Supersymmetric fermions on a star with four arms

Spinless fermions may not occupy both ends of a bond, and the bonds are 1–2, 1–3, 1–4, 1–5. Pᵢ projects on the states with all neighbours of i empty, and H = Σᵢ λᵢ²Pᵢ + Σ λᵢλⱼ(Pᵢc†ᵢcⱼPⱼ + h.c.), the second sum over bonds. Find the lowest eigenvalue E₀, and the particle numbers N at which it occurs, for
  (a) λ = (3, 1, 1, 1, 1)
  (b) λ = (3, 2, 2, 2, 2)
  (c) λ = (2, 1, 1, 3, 2)
  (d) λ = (1, 1, 1, 1, 1)

(a) Q = Σ λᵢcᵢPᵢ has Q² = 0 and QQ† + Q†Q = H. So H ≥ 0, and Q pairs every state of positive energy with one of the other parity. Counting configurations by N gives Witten's index 1 − 5 + 6 − 4 + 1 = −1, so E₀ = 0. With kets listing the occupied sites, created in ascending order, Q|i⟩ = λᵢ|∅⟩ and
  Q|23⟩ = −|2⟩ + |3⟩; Q|24⟩ = −|2⟩ + |4⟩; Q|25⟩ = −|2⟩ + |5⟩; Q|34⟩ = −|3⟩ + |4⟩; Q|35⟩ = −|3⟩ + |5⟩; Q|45⟩ = −|4⟩ + |5⟩
  Q|234⟩ = |23⟩ − |24⟩ + |34⟩; Q|235⟩ = |23⟩ − |25⟩ + |35⟩; Q|245⟩ = |24⟩ − |25⟩ + |45⟩; Q|345⟩ = |34⟩ − |35⟩ + |45⟩
  Q|2345⟩ = −|234⟩ + |235⟩ − |245⟩ + |345⟩
On N = 1 to 4, Q has the ranks 1, 3, 3, 1, whatever the λ, as rescaling each ket by the product of its λᵢ shows. A sector has as many zero-energy states as configurations, minus the ranks of Q into it and out of it. At N = 1 the number of zero-energy states is 5 − 1 − 3 = 1, namely −4|1⟩ + 3|2⟩ + 3|3⟩ + 3|4⟩ + 3|5⟩. On that state Q gives the coefficients −12 + 3 + 3 + 3 + 3 on |∅⟩, and Q† gives −3 + 3 on |23⟩, −3 + 3 on |24⟩, −3 + 3 on |25⟩, −3 + 3 on |34⟩, −3 + 3 on |35⟩, −3 + 3 on |45⟩. All these sums vanish. So E₀ = 0, and it occurs only at N = 1.

(b) Now
  Q|23⟩ = −2|2⟩ + 2|3⟩; Q|24⟩ = −2|2⟩ + 2|4⟩; Q|25⟩ = −2|2⟩ + 2|5⟩; Q|34⟩ = −2|3⟩ + 2|4⟩; Q|35⟩ = −2|3⟩ + 2|5⟩; Q|45⟩ = −2|4⟩ + 2|5⟩
  Q|234⟩ = 2|23⟩ − 2|24⟩ + 2|34⟩; Q|235⟩ = 2|23⟩ − 2|25⟩ + 2|35⟩; Q|245⟩ = 2|24⟩ − 2|25⟩ + 2|45⟩; Q|345⟩ = 2|34⟩ − 2|35⟩ + 2|45⟩
  Q|2345⟩ = −2|234⟩ + 2|235⟩ − 2|245⟩ + 2|345⟩
On N = 1 to 4, Q has the ranks 1, 3, 3, 1. At N = 1 the number of zero-energy states is 5 − 1 − 3 = 1, namely −8|1⟩ + 3|2⟩ + 3|3⟩ + 3|4⟩ + 3|5⟩. On that state Q gives the coefficients −24 + 6 + 6 + 6 + 6 on |∅⟩, and Q† gives −6 + 6 on |23⟩, −6 + 6 on |24⟩, −6 + 6 on |25⟩, −6 + 6 on |34⟩, −6 + 6 on |35⟩, −6 + 6 on |45⟩. All these sums vanish. So E₀ = 0, and it occurs only at N = 1.

(c) Now
  Q|23⟩ = −|2⟩ + |3⟩; Q|24⟩ = −3|2⟩ + |4⟩; Q|25⟩ = −2|2⟩ + |5⟩; Q|34⟩ = −3|3⟩ + |4⟩; Q|35⟩ = −2|3⟩ + |5⟩; Q|45⟩ = −2|4⟩ + 3|5⟩
  Q|234⟩ = 3|23⟩ − |24⟩ + |34⟩; Q|235⟩ = 2|23⟩ − |25⟩ + |35⟩; Q|245⟩ = 2|24⟩ − 3|25⟩ + |45⟩; Q|345⟩ = 2|34⟩ − 3|35⟩ + |45⟩
  Q|2345⟩ = −2|234⟩ + 3|235⟩ − |245⟩ + |345⟩
On N = 1 to 4, Q has the ranks 1, 3, 3, 1. At N = 1 the number of zero-energy states is 5 − 1 − 3 = 1, namely −15|1⟩ + 2|2⟩ + 2|3⟩ + 6|4⟩ + 4|5⟩. On that state Q gives the coefficients −30 + 2 + 2 + 18 + 8 on |∅⟩, and Q† gives −2 + 2 on |23⟩, −6 + 6 on |24⟩, −4 + 4 on |25⟩, −6 + 6 on |34⟩, −4 + 4 on |35⟩, −12 + 12 on |45⟩. All these sums vanish. So E₀ = 0, and it occurs only at N = 1.

(d) Now
  Q|23⟩ = −|2⟩ + |3⟩; Q|24⟩ = −|2⟩ + |4⟩; Q|25⟩ = −|2⟩ + |5⟩; Q|34⟩ = −|3⟩ + |4⟩; Q|35⟩ = −|3⟩ + |5⟩; Q|45⟩ = −|4⟩ + |5⟩
  Q|234⟩ = |23⟩ − |24⟩ + |34⟩; Q|235⟩ = |23⟩ − |25⟩ + |35⟩; Q|245⟩ = |24⟩ − |25⟩ + |45⟩; Q|345⟩ = |34⟩ − |35⟩ + |45⟩
  Q|2345⟩ = −|234⟩ + |235⟩ − |245⟩ + |345⟩
On N = 1 to 4, Q has the ranks 1, 3, 3, 1. At N = 1 the number of zero-energy states is 5 − 1 − 3 = 1, namely −4|1⟩ + |2⟩ + |3⟩ + |4⟩ + |5⟩. On that state Q gives the coefficients −4 + 1 + 1 + 1 + 1 on |∅⟩, and Q† gives −1 + 1 on |23⟩, −1 + 1 on |24⟩, −1 + 1 on |25⟩, −1 + 1 on |34⟩, −1 + 1 on |35⟩, −1 + 1 on |45⟩. All these sums vanish. So E₀ = 0, and it occurs only at N = 1.